Raising a lower bound one operator at a time: 8 electrons in 7 orbitals of methyl hydroperoxide

Methyl hydroperoxide (CH₄O₂, SMILES COO, with its heavy atoms numbered from the left). Bond lengths in Å: O2–O3 1.43; C–H6 1.09; O3–H7 0.97. We keep 8 electrons in 7 localized RHF/cc-pVDZ orbitals, and freeze the other 18. Filled in the mean field: 1 = σ(O3–H7), 2 = σ(O2–O3), 3 = σ(C–H6), 4 = p(O2). Empty: 5 = σ*(O2–O3), 6 = σ*(O3–H7), 7 = σ*(C–H6).

Let a_p and b_p remove an up and a down electron from orbital p, and E_pq = a_p†a_q + b_p†b_q. Then H = Σ h_pq E_pq + ½ Σ (pq|rs) (E_pq E_rs − δ_qr E_ps) is defined by these rounded integrals, with h_pq = h_qp and (pq|rs) = (qp|rs) = (rs|pq). Any others are set to zero. That can drop small repulsion integrals. With that and the rounding, this H is only a model of the active space. Energies are in millihartree.
h11 = −3839, h22 = −4184, h33 = −2785, h44 = −3627, h55 = −3462, h66 = −2456, h77 = −1906, h12 = −276, h13 = −17, h15 = 146, h16 = −408, h17 = 8, h23 = 72, h25 = −145, h26 = 13, h27 = −50, h35 = 85, h36 = −8, h37 = −192, h56 = 30, h57 = 38, h67 = −2
(11|11) = 875, (11|22) = 521, (11|33) = 165, (11|44) = 308, (11|55) = 523, (11|66) = 709, (11|77) = 168, (22|22) = 745, (22|33) = 240, (22|44) = 566, (22|55) = 702, (22|66) = 442, (22|77) = 244, (33|33) = 702, (33|44) = 294, (33|55) = 247, (33|66) = 157, (33|77) = 635, (44|44) = 789, (44|55) = 583, (44|66) = 278, (44|77) = 290, (55|55) = 714, (55|66) = 446, (55|77) = 248, (66|66) = 666, (66|77) = 160, (77|77) = 629
(12|12) = 30, (15|15) = 30, (16|16) = 174, (23|23) = 3, (24|24) = 28, (25|25) = 223, (26|26) = 15, (27|27) = 3, (35|35) = 6, (37|37) = 153, (45|45) = 28, (56|56) = 17, (57|57) = 3
(11|12) = 14, (11|13) = −4, (11|15) = −17, (11|16) = 104, (11|17) = −15, (11|23) = 10, (11|25) = −158, (11|26) = 17, (11|27) = 20, (11|35) = −23, (11|36) = 6, (11|37) = 20, (11|57) = −13, (11|67) = −9, (22|12) = 46, (22|13) = 4, (22|15) = −39, (22|16) = 112, (22|17) = −3, (22|23) = −3, (22|26) = −4, (22|27) = 24, (22|35) = −28, (22|36) = 3, (22|37) = 36, (22|57) = −6, (22|67) = −5, (33|13) = 3, (33|15) = −6, (33|16) = 14, (33|17) = 6, (33|25) = 45, (33|26) = −7, (33|27) = −18, (33|35) = 37, (33|36) = −11, (33|57) = 6, (44|12) = 21, (44|13) = 4, (44|15) = −23, (44|16) = 32, (44|23) = −18, (44|25) = 184, (44|26) = −8, (44|27) = 9, (44|35) = −20, (44|37) = 40, (44|56) = −5, (44|57) = 10, (55|12) = 31, (55|13) = 3, (55|15) = −28, (55|16) = 124, (55|17) = −4, (55|23) = −4, (55|25) = 10, (55|26) = −8, (55|27) = 23, (55|35) = −29, (55|37) = 34, (55|56) = 6, (55|57) = −4, (55|67) = −6, (66|13) = −4, (66|15) = −6, (66|16) = 21, (66|17) = −11, (66|23) = 8, (66|25) = −124, (66|26) = 14, (66|27) = 16, (66|35) = −18, (66|36) = 7, (66|37) = 18, (66|56) = 7, (66|57) = −11, (66|67) = −7, (77|13) = 3, (77|15) = −6, (77|16) = 16, (77|17) = 6, (77|25) = 41, (77|26) = −8, (77|27) = −18, (77|35) = 32, (77|36) = −10, (77|37) = −4, (77|57) = 6
(12|15) = −29, (12|16) = 14, (12|25) = −7, (12|26) = 13, (12|56) = −17, (15|16) = −8, (15|26) = −15, (15|56) = 19, (16|17) = −3, (16|23) = 4, (16|25) = −69, (16|26) = −14, (16|27) = 6, (16|35) = −7, (16|37) = 5, (16|56) = 7, (16|57) = −6, (16|67) = −5, (17|25) = 5, (23|25) = −15, (23|37) = −7, (24|45) = 26, (25|27) = −6, (25|37) = 4, (25|56) = −8, (25|57) = 16, (25|67) = 4, (26|56) = −15, (27|37) = 3, (37|57) = 14, (37|67) = −4

E₀ is the lowest energy of this finite-basis H for 8 electrons with total spin 0. ⟨H⟩ is linear in the moments γ_pq = ⟨E_pq⟩ and Γ(pq|rs) = ⟨E_pq E_rs⟩ − δ_qr γ_ps, the spin-free one- and two-electron reduced density matrices (RDMs). As H is real, we can take the state to be real, with γ_pq = γ_qp and Γ(pq|rs) = Γ(rs|pq) = Γ(qp|sr). Minimizing ⟨H⟩ over all values of the moments that meet a chosen set of necessary conditions is a semidefinite program, and gives a lower bound (the variational 2-RDM method, or bootstrap).

Our operators are the excitations E_pq, the triplet excitations M_pq = √6 b_p†a_q, the singlet pairs S_pq = b_q a_p + b_p a_q, the triplet pairs T_pq = √6 a_q a_p, the hole pairs S† and T†, and c_p = √2 a_p and c†. The square roots only clear fractions. Averaging a state over all directions of its spin leaves γ and Γ unchanged, so we always do so, for trial states too. Then γ and Γ determine the averages of our operators' products. Normal ordering gives
⟨E_pq†E_rs⟩ = δ_pr γ_qs + Γ(qp|rs)
⟨M_pq†M_rs⟩ = 3δ_pr γ_qs − Γ(qp|rs) − 2Γ(qs|rp)
⟨S_pq†S_rs⟩ = Γ(pr|qs) + Γ(ps|qr)
⟨T_pq†T_rs⟩ = Γ(pr|qs) − Γ(ps|qr)

The N-representability conditions that we impose are:
- Sum rules, two for the number of electrons and one for the total spin: Σ γ_pp = 8, Σ_r Γ(pq|rr) = 7γ_pq and Σ_r Γ(pr|rq) = −2γ_pq.
- Box bounds: 0 ≤ γ_pp ≤ 2, 0 ≤ Γ(pp|qq) ≤ 4, and any other γ is within ±1 and Γ within ±2.
- ⟨A†A⟩ ≥ 0 for each single operator A above.
- The square O†O has ⟨O†O⟩ ≥ 0 for every real combination O of the operators in a chosen basis, so that their moment matrix ⟨A†B⟩ is positive semidefinite. It has a block for each type of operator, and the constant 1 counts as type E. Complete blocks give the P (S, T), Q (S†, T†) and G (E, M) conditions.

This H is small enough to diagonalize, so we do that first. To make a trial state, we take the main kets of the exact lowest state, and optimize and round their amplitudes. This trial state, which we don't normalize, gives an upper bound. In its kets, pq creates the singlet pair a_p†b_q† + a_q†b_p†, and pp creates a_p†b_p†.
ψ = 200|11 22 33 44⟩ − 29|11 33 44 55⟩ − 18|11 22 44 77⟩ − 16|22 33 44 66⟩ − 4|11 22 33 55⟩ + 3|11 44 55 77⟩ − 3|12 33 44 55⟩ − 3|12 33 44 66⟩ + 3|16 25 33 44⟩ + 3|33 44 55 66⟩ − 2|12 33 44 56⟩ − 2|22 33 44 55⟩ + |11 33 44 57⟩ + |22 44 66 77⟩
Its energy is U ≈ −17571.969, and its correlation energy, counted from its first ket, is 67. The orbitals hold 1.98, 1.96, 1.98, 2.00, 0.05, 0.02 and 0.02 electrons, each rounded separately. By the gap we mean U minus the lower bound, and by a gain or loss a rise or fall of the lower bound. We also solve with complete blocks beforehand, and use that bound and E₀ to judge our progress and decide when to stop.

We start from 73 operators, and add 20 by a quick search that, after each solve, takes the candidate with the highest estimated gain per operator. That gives this basis:
Block E: all but E13, E14, E24, E31, E33, E34, E36, E41, E42, E43, E45, E46, E47, E54, E64, E71, E72, E74, E75 and E76
Block M: M11, M12, M13, M15, M16, M21, M22, M25, M26, M36, M43, M46, M51, M52, M55, M56, M61, M62, M65, M66
Block S: S11, S12, S15, S16, S22, S25, S26, S55, S56, S57, S66, S77
Block S†: S11†, S12†, S15†, S16†, S22†, S25†, S26†, S44†, S55†, S56†, S66†
Block T: T12, T15, T16, T25, T26, T56
Block T†: T12†, T15†, T16†, T25†, T26†, T56†
Block c: c1, c2, c5, c6
Block c†: c1†, c2†, c5†, c6†
The bound is then −17608.2.

At each step we look for single operators or small groups that would rule out the current minimizer, and shortlist them, mainly by cheap estimates that use ψ. We try each candidate by solving again, and keep the one that raises the bound most per operator. Those that we show or work through are picked afterwards: the winner, and a sample that favours large gains and violations. Choices are made before rounding, and ties or very near ties are broken arbitrarily. Gains, losses and computed bounds follow from the rounded gaps, so a very small gain or loss shows as zero. Moments, matrix entries, weights and other diagnostics are each rounded from unrounded values, so they can disagree in the last digits, or show as zero when small. Numbers are computed in floating point unless they are called proved. Proved bounds are rounded outwards, and the windows between them come from the printed numbers, as do percentages. By the minimizer we mean the optimal moments, taken near their analytic centre if they aren't unique.

In tables, O combines the new operators, and perhaps some already in the basis, so that its square has a negative average at the minimizer.

Steps 1 and 2, showing only what we keep:
step | gap | add | O | ⟨O†O⟩ | in ψ | gain
1 | 36.2 | S33 | S77 + 0.2 S33 | −0.16 | 0.048 | 11.5
2 | 24.74 | E75 | E37 + 0.9 E75 | −0.28 | 0.052 | 5.23

The dual solution is a certificate: it writes ⟨H⟩ as the bound plus nonnegative terms, such as weighted squares. A term's slack is its value in ψ, so the slacks add up to the gap and show where the bound, or ψ, falls short. In a tight certificate, an operator's square can therefore have a large weight only if the operator nearly annihilates ψ. A certificate's split into squares isn't unique, so squares that we quote in different places can come from different splits. If a square averages to −v at the minimizer, forcing it up to zero should raise the bound by about kv²/2, where k is its stiffness. A new operator often gains more than that, since it allows other squares too. One extra solve gives the stiffness of every square: 1/k = gᵀ(∇²Φ)⁻¹g, where g is the gradient of that average with respect to the independent moments, and Φ = −μ Σ log det is the interior-point solver's barrier, summed over the blocks and scalar inequalities, at the central path's point with μ = gap/200.

Step 3. The gap is 19.51. We try 29 candidates, and show 12.
Terms with most slack, taking at most one from each block: 2.0(2 + Γ(13|44)) has 4.0; the square of E16 − 0.92 E67 + 0.87 E55 − 3.68 + … with weight 43 has 3.2.
(a) The minimizer has Γ(13|44) = −2 (0.00 in ψ; coefficient 8 in ⟨H⟩, counting every term with this moment), Γ(14|43) = −0.81 (0.00 in ψ; coefficient 0 in ⟨H⟩), γ33 = 1.98, γ44 = 1.99, Γ(11|33) = 3.93, Γ(13|31) = −1.97 and Γ(44|44) = 1.99. For O = M13 − M44,
⟨O†O⟩ = [3γ33 − 2Γ(11|33) − Γ(13|31)] + [3γ44 − 3Γ(44|44)] + 2[Γ(13|44) + 2Γ(14|43)] = 0.05 + 0.00 − 7.24 = −7.19, against 0.05 in ψ.
Adding M44 would give the enlarged matrix the lowest eigenvalue −3.9, whose eigenvector's square has stiffness 0.078, which suggests a gain of 0.59. It gains 3.50.
(b) The minimizer has Γ(16|67) = 0.20 (0.00 in ψ; coefficient −10 in ⟨H⟩), Γ(11|66) = 0.00, Γ(16|61) = 0.00, Γ(17|66) = 0.00, Γ(66|77) = 0.02 and Γ(67|76) = 0.00. For O = S16 − S67,
⟨O†O⟩ = [Γ(11|66) + Γ(16|61)] + [Γ(66|77) + Γ(67|76)] − 2[Γ(16|67) + Γ(17|66)] = 0.00 + 0.02 − 0.40 = −0.38, against 0.004 in ψ.
Adding S67 would give eigenvalue −0.19 and stiffness 64, so we expect 1.2. It gains 1.14.
(c) The minimizer has Γ(13|13) = 0.96 (0.00 in ψ; coefficient 0 in ⟨H⟩) and γ11 = 1.98. For O = M13 + M31,
⟨O†O⟩ = [3γ33 − 2Γ(11|33) − Γ(13|31)] + [3γ11 − 2Γ(11|33) − Γ(13|31)] − 6Γ(13|13) = 0.05 + 0.05 − 5.76 = −5.66, against 0.09 in ψ.
Adding M31 would give eigenvalue −2.9 and stiffness 0.018, so we expect 0.08. It gains 0.65.
Gains from other candidates: E13 → 4.41; E31 → 4.72; M33 → 2.32; M41 → 2.65; S33† → 0.45; S36† → 0.62; T67 → 0.92; T14† and T34† → 0.00; T34† and T46† → 0.44.
We keep E31, which moves an electron from σ(O3–H7) to σ(C–H6). Since E31 puts an electron into the nearly full σ(C–H6), it nearly annihilates ψ, and its square averages to only 0.016 there. The new certificate has E31 in the square of E66 + 0.95 E11 − 0.6 E31 − 0.22 E44 − 0.98 + …, with weight 7.5, and its cross terms with E31 supply 2.0 of the coefficient 8 of Γ(13|44) in ⟨H⟩.

Step 4. The gap is 14.79. We try 29 candidates, and show 9.
Slack in each block or other part of the certificate, leaving out any that rounds to zero: single operators 0.2, E 11.8, M 0.7, S 1.0, S† 1.1.
(a) The minimizer has Γ(36|77) = 0.25 (0.00 in ψ; coefficient −20 in ⟨H⟩), γ66 = 0.02, γ77 = 0.03, Γ(33|66) = 0.02, Γ(36|63) = −0.02, Γ(37|76) = −0.02 and Γ(77|77) = 0.03. For O = M77 + 0.9 M36,
⟨O†O⟩ = [3γ77 − 3Γ(77|77)] + 0.81[3γ66 − 2Γ(33|66) − Γ(36|63)] − 1.8[Γ(36|77) + 2Γ(37|76)] = 0.00 + 0.03 − 0.38 = −0.35, against less than 0.001 in ψ.
Adding M77 would give eigenvalue −0.21 and stiffness 80, so we expect 1.8. It gains 1.92.
(b) The minimizer has Γ(16|67) = 0.20 (0.00 in ψ; coefficient −10 in ⟨H⟩), Γ(16|61) = 0.00 and Γ(67|76) = 0.00. For O = E16 − E76,
⟨O†O⟩ = [γ66 + Γ(16|61)] + [γ66 + Γ(67|76)] − 2Γ(16|67) = 0.02 + 0.02 − 0.40 = −0.36, against 0.032 in ψ.
Adding E76 would give eigenvalue −0.23 and stiffness 48, so we expect 1.3. It gains 2.84.
Gains from other candidates: M31 → 0.05; M33 → 2.33; M44 → 2.35; M57 → 0.60; S33† → 0.49; T67 → 0.91; T34† and T46† → 0.57.
We keep E76, which moves an electron from σ*(O3–H7) to σ*(C–H6). Since E76 takes an electron from the nearly empty σ*(O3–H7), it nearly annihilates ψ, and its square averages to only 0.015 there. The new certificate has E76 in the square of E76 + 0.93 E66 − 0.2 E16 − 2.3 + …, with weight 22, and its cross terms with E76 supply −8.9 of the coefficient −10 of Γ(16|67) in ⟨H⟩.

Step 5. The gap is 11.95. We try 30 candidates, and show 12.
(a) The minimizer has Γ(36|77) = 0.26 (0.00 in ψ; coefficient −20 in ⟨H⟩), Γ(33|77) = 0.01, Γ(37|73) = 0.00, Γ(37|76) = 0.00, Γ(66|77) = 0.02 and Γ(67|76) = −0.02. For O = T37 − T67,
⟨O†O⟩ = [Γ(33|77) − Γ(37|73)] + [Γ(66|77) − Γ(67|76)] − 2[Γ(36|77) − Γ(37|76)] = 0.01 + 0.04 − 0.52 = −0.47, against less than 0.001 in ψ.
Adding T37 and T67 would give eigenvalue −0.24 and stiffness 66, so we expect 1.9. They gain 0.91, and separately they gain 0.00 and 0.00.
(b) For O = S37 − S67,
⟨O†O⟩ = [Γ(33|77) + Γ(37|73)] + [Γ(66|77) + Γ(67|76)] − 2[Γ(36|77) + Γ(37|76)] = 0.01 + 0.00 − 0.52 = −0.51, against less than 0.001 in ψ.
Adding S37 and S67 would give eigenvalue −0.27 and stiffness 45, so we expect 1.6. They gain 1.24, and separately they gain 0.09 and 0.14.
(c) The minimizer has Γ(45|64) = 0.44 (0.00 in ψ; coefficient 0 in ⟨H⟩), γ44 = 1.99, γ66 = 0.02, Γ(44|44) = 1.99, Γ(44|56) = 0.01, Γ(55|66) = 0.02 and Γ(56|65) = −0.01. For O = M44 + M56,
⟨O†O⟩ = [3γ44 − 3Γ(44|44)] + [3γ66 − 2Γ(55|66) − Γ(56|65)] − 2[Γ(44|56) + 2Γ(45|64)] = 0.00 + 0.03 − 1.78 = −1.75, against 0.04 in ψ.
Adding M44 would give eigenvalue −1.2 and stiffness 0.072, so we expect 0.05. It gains 2.02.
Gains from other candidates: E13 → 0.27; E36 → 1.67; M33 → 1.74; M45 → 0.04; M77 → 1.43; S33† → 0.34; T24† and T34† → 0.08; T34† and T46† → 0.57; T45† and T46† → 0.04.
We keep M44, which flips the spin in p(O2). The new certificate has M44 in the square of M44 − 0.74 M25 − 0.26 M22 − 0.22 M55 + …, with weight 32, and its cross terms with M44 supply 27 of the coefficient 28 of Γ(45|54) in ⟨H⟩.

Step 6. The gap is 9.93. We try 29 candidates, and show 10.
Terms with most slack: the square of E11 + 0.87 E55 + 0.87 E22 − 4.65 + … with weight 130 has 2.1; the square of S44† + 0.41 S11† + 0.21 S22† + 0.13 S16† + … with weight 93 has 0.5.
The off-diagonal moments that lower the minimizer's energy most, relative to ψ, are Γ(16|22) = −0.021 (0.000 in ψ; coefficient 224 in ⟨H⟩), Γ(37|37) = −0.206 (−0.178 in ψ; coefficient 153 in ⟨H⟩), Γ(25|44) = −0.008 (0.000 in ψ; coefficient 368 in ⟨H⟩) and Γ(11|16) = −0.013 (0.000 in ψ; coefficient 208 in ⟨H⟩).
The minimizer has Γ(27|37) = −0.065 (0.00 in ψ; coefficient 6 in ⟨H⟩), Γ(37|37) = −0.206 (−0.178 in ψ; coefficient 153 in ⟨H⟩), Γ(22|33) = 3.90, Γ(23|32) = −1.94, Γ(23|33) = −0.01, Γ(33|33) = 1.97 and Γ(77|77) = 0.0214. For O = S77 + 0.1 S33 + 0.07 S23,
⟨O†O⟩ = 2Γ(77|77) + 0.02Γ(33|33) + 0.0049[Γ(22|33) + Γ(23|32)] + 0.4Γ(37|37) + 0.28Γ(27|37) + 0.028Γ(23|33) = 0.0428 + 0.0394 + 0.0096 − 0.0824 − 0.0182 − 0.0003 = −0.0091, against 0.010 in ψ.
Adding S23 would give eigenvalue −0.010 and stiffness 1100, so we expect 0.06. It gains 0.17.
Other candidates:
add | lowest eigenvector of the enlarged matrix | eigenvalue −v | eigenvector's square in ψ | k | kv²/2 | gain
E45, E47 | 0.7 E45 − 0.7 E47 | −0.015 | 0.0004 | 400 | 0.05 | 0.07
M31 | 0.7 M31 + 0.7 M13 − 0.03 M21 + … | −0.70 | 0.048 | 0.034 | 0.01 | 0.03
M33 | 0.7 M36 − 0.7 M33 − 0.1 M22 − 0.1 M66 + … | −0.085 | 0.0014 | 130 | 0.47 | 1.54
M35, M67 | 0.7 M67 − 0.7 M35 − 0.09 M36 + 0.08 M65 + … | −0.36 | 0.026 | 2.4 | 0.16 | 0.70
M57 | 0.7 M57 − 0.7 M36 + 0.2 M44 + 0.1 M21 + … | −0.19 | 0.026 | 11 | 0.20 | 0.33
S37 | 0.7 S37 + 0.7 S56 + 0.1 S66 − 0.04 S12 + … | −0.19 | <0.001 | 8.3 | 0.15 | 0.11
S33† | 0.7 S11† − 0.7 S33† − 0.07 S22† + 0.06 S66† + … | −0.48 | 0.016 | 0.078 | 0.01 | 0.18
S57† | 0.7 S22† − 0.7 S12† + 0.1 S55† − 0.09 S57† + … | −0.017 | 0.015 | 840 | 0.12 | 0.27
T37 | 0.7 T37 − 0.7 T56 + … | −0.18 | 0.001 | 9.0 | 0.15 | 0.07
We keep M33, which flips the spin in σ(C–H6).

Step 7. The gap is 8.39. We try 31 candidates, and show 11.
Slack by part: single operators 0.1, E 6.8, M 0.5, S 0.4, S† 0.5, T† 0.1.
(a) The minimizer has Γ(25|27) = 0.07 (0.01 in ψ; coefficient −12 in ⟨H⟩) and Γ(22|55) = 0.0071 (0.0046 in ψ). For A = M25, B = M52 and C = M72,
⟨A†A⟩ = 3γ55 − 2Γ(22|55) − Γ(25|52) = 0.1303
⟨A†B⟩ = −3Γ(25|25) = 0.863, ⟨B†B⟩ = 3γ22 − 2Γ(22|55) − Γ(25|52) = 5.85
⟨A†C⟩ = −3Γ(25|27) = −0.202, ⟨B†C⟩ = −2Γ(22|57) − Γ(25|72) = 0.00, ⟨C†C⟩ = 3γ22 − 2Γ(22|77) − Γ(27|72) = 5.84
So O = A − 0.15B + 0.03C has ⟨O†O⟩ = −0.0038, against 0.0058 in ψ.
Adding M72 would give eigenvalue −0.017 and stiffness 1100, so we expect 0.16. It gains 0.29.
(b) The minimizer has Γ(16|27) = −0.14 (0.00 in ψ; coefficient 12 in ⟨H⟩). For A = E16, B = E61, C = E72 and D = E52,
⟨A†A⟩ = γ66 + Γ(16|61) = 0.0205
⟨A†B⟩ = Γ(16|16) = −0.173, ⟨B†B⟩ = γ11 + Γ(16|61) = 1.98
⟨A†C⟩ = Γ(16|27) = −0.136, ⟨B†C⟩ = Γ(16|72) = 0.02, ⟨C†C⟩ = γ22 + Γ(27|72) = 1.95
⟨A†D⟩ = Γ(16|25) = 0.093, ⟨B†D⟩ = Γ(16|52) = −0.02, ⟨C†D⟩ = Γ(25|72) = −0.01, ⟨D†D⟩ = γ22 + Γ(25|52) = 1.95
So O = A + 0.1B + 0.07C − 0.05D has ⟨O†O⟩ = −0.0077, against 0.011 in ψ.
Adding E72 would give eigenvalue −0.014 and stiffness 4900, so we expect 0.48. It gains 1.50.
Gains from other candidates: E45 and E47 → 0.08; M31 → 0.03; M71 → 0.18; M76 → 0.40; S23 → 0.19; S46 and S47 → 0.00; S33† → 0.16; S57† → 0.28; T24† and T34† → 0.02.
We keep E72, which moves an electron from σ(O2–O3) to σ*(C–H6).

Step 8. The gap is 6.89. We try 30 candidates, and show 7.
(a) The minimizer has Γ(17|25) = −0.14 (0.00 in ψ; coefficient 10 in ⟨H⟩). For A = E25, B = E52, C = E71 and D = E61,
⟨A†A⟩ = γ55 + Γ(25|52) = 0.0474
⟨A†B⟩ = Γ(25|25) = −0.287, ⟨B†B⟩ = γ22 + Γ(25|52) = 1.95
⟨A†C⟩ = Γ(17|25) = −0.140, ⟨B†C⟩ = Γ(17|52) = 0.03, ⟨C†C⟩ = γ11 + Γ(17|71) = 1.98
⟨A†D⟩ = Γ(16|25) = 0.095, ⟨B†D⟩ = Γ(16|52) = −0.02, ⟨C†D⟩ = Γ(16|71) = −0.02, ⟨D†D⟩ = γ11 + Γ(16|61) = 1.98
So O = A + 0.15B + 0.07C − 0.05D has ⟨O†O⟩ = −0.0082, against 0.011 in ψ.
Adding E71 would give eigenvalue −0.015 and stiffness 2800, so we expect 0.32. It gains 1.19.
(b) The minimizer has Γ(24|43) = 0.060 (0.00 in ψ; coefficient 0 in ⟨H⟩), γ33 = 1.983, γ44 = 1.995, Γ(22|33) = 3.89, Γ(23|32) = −1.94, Γ(23|44) = −0.020 and Γ(44|44) = 1.995. For O = M44 + 0.6 M23,
⟨O†O⟩ = [3γ44 − 3Γ(44|44)] + 0.36[3γ33 − 2Γ(22|33) − Γ(23|32)] − 1.2[Γ(23|44) + 2Γ(24|43)] = 0.000 + 0.039 − 0.120 = −0.081, against 0.047 in ψ.
Adding M23 would give eigenvalue −0.082 and stiffness 24, so we expect 0.08. It gains 0.25.
Gains from other candidates: M67 → 0.65; M71 → 0.34; M75 → 0.14; S67† → 0.26; T17 → 0.21.
We keep E71, which moves an electron from σ(O3–H7) to σ*(C–H6).

Step 9. The gap is 5.70. We try 28 candidates, and show 11.
Terms with most slack: the square of E11 + 0.97 E22 + 0.97 E55 − 5.14 + … with weight 398 has 1.1; the square of S44† + 0.35 S11† + 0.2 S22† + 0.1 S16† + … with weight 99 has 0.5.
(a) The minimizer has Γ(24|43) = 0.070 (0.00 in ψ; coefficient 0 in ⟨H⟩), γ23 = −0.013 (0.000 in ψ; coefficient 144 in ⟨H⟩), γ22 = 1.953, γ33 = 1.984, Γ(22|44) = 3.902, Γ(23|44) = −0.023, Γ(24|42) = −1.951, Γ(33|44) = 3.964 and Γ(34|43) = −1.980. For O = M42 + M43,
⟨O†O⟩ = [3γ22 − 2Γ(22|44) − Γ(24|42)] + [3γ33 − 2Γ(33|44) − Γ(34|43)] + 2[3γ23 − 2Γ(23|44) − Γ(24|43)] = 0.006 + 0.004 − 0.126 = −0.116, against 0.005 in ψ.
Adding M42 would give eigenvalue −0.056 and stiffness 96, so we expect 0.15. It gains 0.13.
(b) The minimizer has γ44 = 1.995, Γ(22|33) = 3.88, Γ(23|32) = −1.94 and Γ(44|44) = 1.995. For O = M44 + 0.6 M23,
⟨O†O⟩ = [3γ44 − 3Γ(44|44)] + 0.36[3γ33 − 2Γ(22|33) − Γ(23|32)] − 1.2[Γ(23|44) + 2Γ(24|43)] = 0.000 + 0.048 − 0.140 = −0.092, against 0.047 in ψ.
Adding M23 would give eigenvalue −0.094 and stiffness 23, so we expect 0.10. It gains 0.26.
(c) The minimizer has Γ(46|74) = 0.66 (0.00 in ψ; coefficient 0 in ⟨H⟩), γ66 = 0.02, Γ(44|67) = 0.01, Γ(66|77) = 0.02 and Γ(67|76) = −0.01. For O = M44 + M76,
⟨O†O⟩ = [3γ44 − 3Γ(44|44)] + [3γ66 − 2Γ(66|77) − Γ(67|76)] − 2[Γ(44|67) + 2Γ(46|74)] = 0.00 + 0.03 − 2.66 = −2.63, against 0.05 in ψ.
Adding M76 would give eigenvalue −2.0 and stiffness 0.0066, so we expect 0.01. It gains 0.07.
Gains from other candidates: E36 → 0.19; M32 → 0.25; M35 → 0.09; M37 → 0.12; M67 → 0.09; S67 → 0.06; T35† → 0.15; T37† → 0.04.
We keep M23, which moves an electron from σ(C–H6) to σ(O2–O3) and flips its spin.

Step 10. The gap is 5.44. We try 24 candidates, and show 9.
Slack by part: E 3.8, M 0.7, S 0.2, S† 0.6, T† 0.1.
Off the diagonal, the energy is lowered most by Γ(16|22) = −0.018 (0.000 in ψ; coefficient 224 in ⟨H⟩), Γ(16|25) = 0.095 (0.078 in ψ; coefficient −138 in ⟨H⟩) and Γ(11|16) = −0.011 (0.000 in ψ; coefficient 208 in ⟨H⟩).
add | eigenvector | −v | in ψ | k | kv²/2 | gain
E36 | 0.7 E36 − 0.6 E27 + 0.3 E37 + 0.2 E17 + … | −0.33 | 0.001 | 0.040 | <0.01 | 0.19
M27 | 0.7 M36 + 0.7 M27 + 0.07 M23 + 0.06 M12 + … | −0.26 | 0.003 | 0.038 | <0.01 | 0.12
M31 | 0.7 M31 + 0.7 M13 − 0.05 M33 + 0.04 M11 + … | −0.54 | 0.048 | 0.031 | <0.01 | 0.04
M32 | 0.6 M32 − 0.4 M13 + 0.3 M33 + 0.3 M66 + … | −0.024 | 0.028 | 69 | 0.02 | 0.13
M35 | 0.7 M35 − 0.5 M13 − 0.4 M11 + 0.2 M15 + … | −0.083 | 0.016 | 4.1 | 0.01 | 0.15
M76 | 0.7 M76 + 0.5 M23 + 0.4 M44 − 0.3 M33 + … | −0.70 | 0.059 | 0.0070 | <0.01 | 0.06
S27 | 0.8 S77 − 0.6 S27 + 0.1 S25 − 0.1 S16 + … | −0.016 | 0.0063 | 390 | 0.05 | 0.04
S17† | 0.6 S11† − 0.6 S17† + 0.3 S22† − 0.2 S12† + … | −0.021 | 0.0070 | 34 | 0.01 | 0.06
T13† | 0.7 T13† − 0.5 T15† + 0.4 T16† + 0.2 T26† + … | −0.017 | 0.010 | 97 | 0.01 | 0.04
We keep E36, which moves an electron from σ*(O3–H7) to σ(C–H6).

Step 11. The gap is 5.25. We try 39 candidates, and show 8.
add | eigenvector | −v | in ψ | k | kv²/2 | gain
E13 | 0.7 E13 − 0.7 E31 + 0.06 E35 + 0.06 E27 + … | −0.25 | 0.016 | 0.33 | 0.01 | 0.10
M31 | 0.7 M31 + 0.7 M13 − 0.05 M33 − 0.03 M23 + … | −0.73 | 0.049 | 0.036 | 0.01 | 0.03
M32 | 0.7 M32 − 0.5 M13 + 0.3 M33 − 0.2 M55 + … | −0.035 | 0.034 | 39 | 0.02 | 0.14
S27 | 0.7 S77 − 0.7 S27 + 0.08 S25 − 0.07 S16 + … | −0.019 | 0.0069 | 380 | 0.07 | 0.06
S67 | 0.7 S67 + 0.4 S55 + 0.4 S16 − 0.2 S25 + … | −0.015 | 0.0022 | 330 | 0.04 | 0.05
S33† | 0.7 S11† − 0.7 S33† + 0.06 S66† − 0.05 S15† + … | −0.50 | 0.017 | 0.083 | 0.01 | 0.10
T17, T67 | 0.9 T16 − 0.4 T67 − 0.3 T17 − 0.1 T26 + … | −0.0082 | 0.0037 | 1400 | 0.05 | 0.06
T13†, T17†, T23† | 0.6 T23† − 0.4 T12† + 0.4 T13† − 0.4 T17† + … | −0.015 | 0.0080 | 13 | <0.01 | 0.03
We keep M32, which moves an electron from σ(O2–O3) to σ(C–H6) and flips its spin. The new certificate has M32 in the square of M55 + 0.86 M22 + 0.69 M66 + 0.65 M11 − 0.15 M32 + …, with weight 83, and its cross terms with M32 supply 16 of the coefficient 20 of Γ(11|23) in ⟨H⟩.

Step 12. The gap is 5.11. We try 29 candidates, and show 6.
add | eigenvector | −v | in ψ | k | kv²/2 | gain
M31 | 0.7 M31 + 0.7 M13 + … | −0.86 | 0.048 | 0.036 | 0.01 | 0.04
M35 | 0.7 M35 − 0.5 M13 − 0.2 M44 − 0.2 M25 + … | −0.054 | 0.016 | 3.1 | <0.01 | 0.11
M75 | 0.5 M44 − 0.5 M15 − 0.5 M26 − 0.2 M75 + … | −0.0042 | 0.011 | 540 | <0.01 | 0.12
S44 | S55 + 0.1 S22 + 0.06 S15 + 0.05 S44 + … | −0.0082 | 0.0071 | 180 | 0.01 | 0.21
S33† | 0.7 S11† − 0.7 S33† − 0.05 S15† + 0.05 S66† + … | −0.59 | 0.018 | 0.083 | 0.01 | 0.06
T17, T67 | 0.9 T16 − 0.4 T67 − 0.3 T17 − 0.1 T26 + … | −0.0086 | 0.0039 | 1400 | 0.05 | 0.07
We keep S44, which takes a singlet pair from p(O2).

Steps 13 to 19, showing only what we keep:
step | gap | add | O | ⟨O†O⟩ | in ψ | gain
13 | 4.90 | S33† | S33† − S44† | −7.0 | 0.03 | 0.16
14 | 4.74 | S77† | S33† + 0.1 S77† | −0.015 | 0.0006 | 0.50
15 | 4.24 | M75 | M44 + 0.6 M55 + 0.3 M66 − 0.1 M32 − 0.1 M75 | −0.0016 | 0.0028 | 0.11
16 | 4.13 | M35 | M44 − 0.9 M11 − 0.9 M35 | −0.067 | 0.0076 | 0.08
17 | 4.05 | M76 | M16 − 0.6 M76 − 0.1 M61 | −0.018 | 0.021 | 0.08
18 | 3.97 | M53 | M33 − 0.6 M55 + 0.3 M15 + 0.1 M75 + 0.03 M53 | −0.0028 | 0.0087 | 0.08
19 | 3.89 | M17 | M17 − 0.8 M44 + 0.6 M13 | −0.026 | 0.017 | 0.07

With 19 operators added, the bound is −17575.79 and the gap is 3.82. We stop here, because little is left to gain in this way.

To judge what completing one block would gain, we can add up kv²/2 over the negative eigenvectors that it would have at the last minimizer:
block | lowest eigenvalue | Σ kv²/2 | gain
E | −0.040 | 0.03 | 0.14
M | −0.095 | 0.10 | 0.42
S | −0.011 | <0.01 | 0.09
S† | −0.040 | 0.05 | 0.30
T | −0.0029 | <0.01 | 0.02
T† | −0.039 | 0.05 | 0.19
Completing every block, which gives all of P, Q and G, would leave a gap of 3.06. Adding the T1 and T2 conditions as well, ⟨O†O + OO†⟩ ≥ 0 for every cubic O, would leave 1.132.

The sum-of-squares certificate for the conditions that we chose, rounded to rational numbers and verified in exact arithmetic, proves E₀ ≥ −17575.79. These are some of its main squares:
weight | operator | slack
782 | E11 + 0.94 E66 + 0.59 E22 − 4.01 + … | 0.45
495 | E16 − 0.13 E25 + 0.09 E61 + 0.08 E55 + … | 0.57
456 | E37 + 0.09 E73 + 0.06 E44 − 0.22 + … | 0.14
381 | E25 + 0.45 E44 + 0.28 E55 − 1.45 + … | 0.40
206 | E22 + 0.95 E55 + 0.81 E44 − 3.61 + … | 0.37
111 | M16 − 0.19 M55 − 0.18 M22 − 0.18 M25 + … | 0.14
The sum E11 + E66 counts the electrons in σ(O3–H7) and σ*(O3–H7) together, and that number fluctuates much less than its parts: its variance is 0.0013 in ψ, against 0.028 for E11 alone.
To see why E16 and E61 go together, note that E16|22 33 44 66⟩ = E61|11 22 33 44⟩. These kets have amplitudes −16 and 200 in ψ, so they cancel in E16 + 0.08 E61. Its square averages to 0.0036 in ψ, against 0.016 for E16 alone.
Note that E37|11 22 44 77⟩ = E73|11 22 33 44⟩. These kets have amplitudes −18 and 200 in ψ, so they cancel in E37 + 0.09 E73. Its square averages to 0.00007 in ψ, against 0.016 for E37 alone.

With the trial state, we have proved −17575.79 ≤ E₀ ≤ −17571.96, a window of 3.83, or 5.7% of ψ's correlation energy. Our earlier diagonalization gave E₀ ≈ −17573.09, so the lower bound is off by 2.70 and the upper by 1.13.